Ising model on the square bilayer: how to share the energy among clusters

The infinite square bilayer consists of the integer points (x, y, z) with z = 0 or 1, with metric R² = x² + y² + z². Each site has a spin σ = ±1, and H = Σ J σᵢσⱼ − Σ h σᵢ, counting each pair once, with couplings labelled by symmetry class.

class | R² | example | pairs per site
1 | 1 | (0,0,0) to (1,0,0), Δz = 0 | 2
1′ | 1 | (0,0,0) to (0,0,1), Δz = ±1 | 1/2

Bound the ground-state energy per site, E₀, for (J₁, J₁′, h) = (2, −1, 3) and (6, 4, 13).

With spatial averages M = ⟨σ⟩ and C = ⟨σᵢσⱼ⟩, the energy per site is E = 2J₁C₁ + (1/2)J₁′C₁′ − hM. If a cluster's energy ε averages to E over its symmetry images, then E₀ ≥ min ε. Equal shares divide each coefficient by the number of such terms in the cluster. Optimized shares, from a linear program, move weight between terms that are congruent under the lattice's symmetries. Consistent marginals also allow differences of congruent products that are not in H, which average to zero too. Every bound is checked exactly on all states. The clusters need not be nested, and a site's letter also stands for its value.

sites | cluster | terms in M, C₁, C₁′ | states up to symmetry
4 | a (0,0,0), b (1,0,0), c (0,0,1), d (1,0,1) | 4, 2, 2 | 7
8 | a (0,0,0), b (1,0,0), c (0,1,0), d (1,1,0), e (0,0,1), f (1,0,1), g (0,1,1), k (1,1,1) | 8, 8, 4 | 34
10 | a (0,−1,0), b (−1,0,0), c (0,0,0), d (1,0,0), e (0,1,0), f (0,−1,1), g (−1,0,1), k (0,0,1), l (1,0,1), m (0,1,1) | 10, 8, 5 | 123
12 | a (0,0,0), b (1,0,0), c (2,0,0), d (0,1,0), e (1,1,0), f (2,1,0), g (0,0,1), k (1,0,1), l (2,0,1), m (0,1,1), o (1,1,1), p (2,1,1) | 12, 14, 6 | 592

The 4-site cluster can be checked by hand. The table below lists its states up to symmetry, with their sums of the terms in M, C₁, C₁′, and their energies.
For (2, −1, 3), equal shares for (M, C₁, C₁′) are (−3/4, 2, −1/4), which gives ε₁ ≥ −9/2.
For (6, 4, 13), equal shares are (−13/4, 6, 1), which gives ε₂ ≥ −14.

abcd | sums of its terms | 4ε₁ | 4ε₂
++++ | 4, 2, 2 | 2 | 4
+++− | 2, 0, 0 | −6 | −26
++−− | 0, 2, −2 | 18 | 40
+−+− | 0, −2, 2 | −18 | −40
+−−+ | 0, −2, −2 | −14 | −56
+−−− | −2, 0, 0 | 6 | 26
−−−− | −4, 2, 2 | 26 | 108

For (2, −1, 3), take σ = −1 only where x + y ≡ 0 mod 2 (4-site cell). Its moments (M, C₁, C₁′) are (0, −1, 1), so E₀ ≤ −9/2. The table gives a lowest state of each cluster under equal shares, and its lower bounds. Gaps, in brackets, are relative to the ordering energy (a uniformly random configuration’s energy minus this one’s), 9/2. Consistent marginals gain nothing over optimized shares on these clusters. An entry “same” repeats the bound to its left.

sites | lowest state | equal | optimized
4 | +−+− | −9/2 | same
8 | +−−++−−+ | −9/2 | same
10 | ++−++++−++ | −63/10 (40%) | −9/2
12 | +−+−+−+−+−+− | −9/2 | same

So E₀ = −9/2. On 10 sites equal shares pick ++−++++−++, which, averaged over the cluster's symmetries, gives ⟨c⟩ = −1 but ⟨a⟩ = 1, although these are congruent.

For (6, 4, 13), take σ = −1 only where x + y + z ≡ 0 mod 2 (4-site cell). Its moments are (0, −1, −1), so E₀ ≤ −14. Gaps, in brackets, are relative to the ordering energy, 14. Consistent marginals gain nothing over optimized shares on these clusters.

sites | lowest state | equal | optimized
4 | +−−+ | −14 | same
8 | +−−+−++− | −14 | same
10 | ++−++++−++ | −89/5 (27%) | −14
12 | +−+−+−−+−+−+ | −14 | same

So E₀ = −14.

The linear programs for the two largest clusters took 0.04 s on 10 sites and 0.2 s on 12 sites.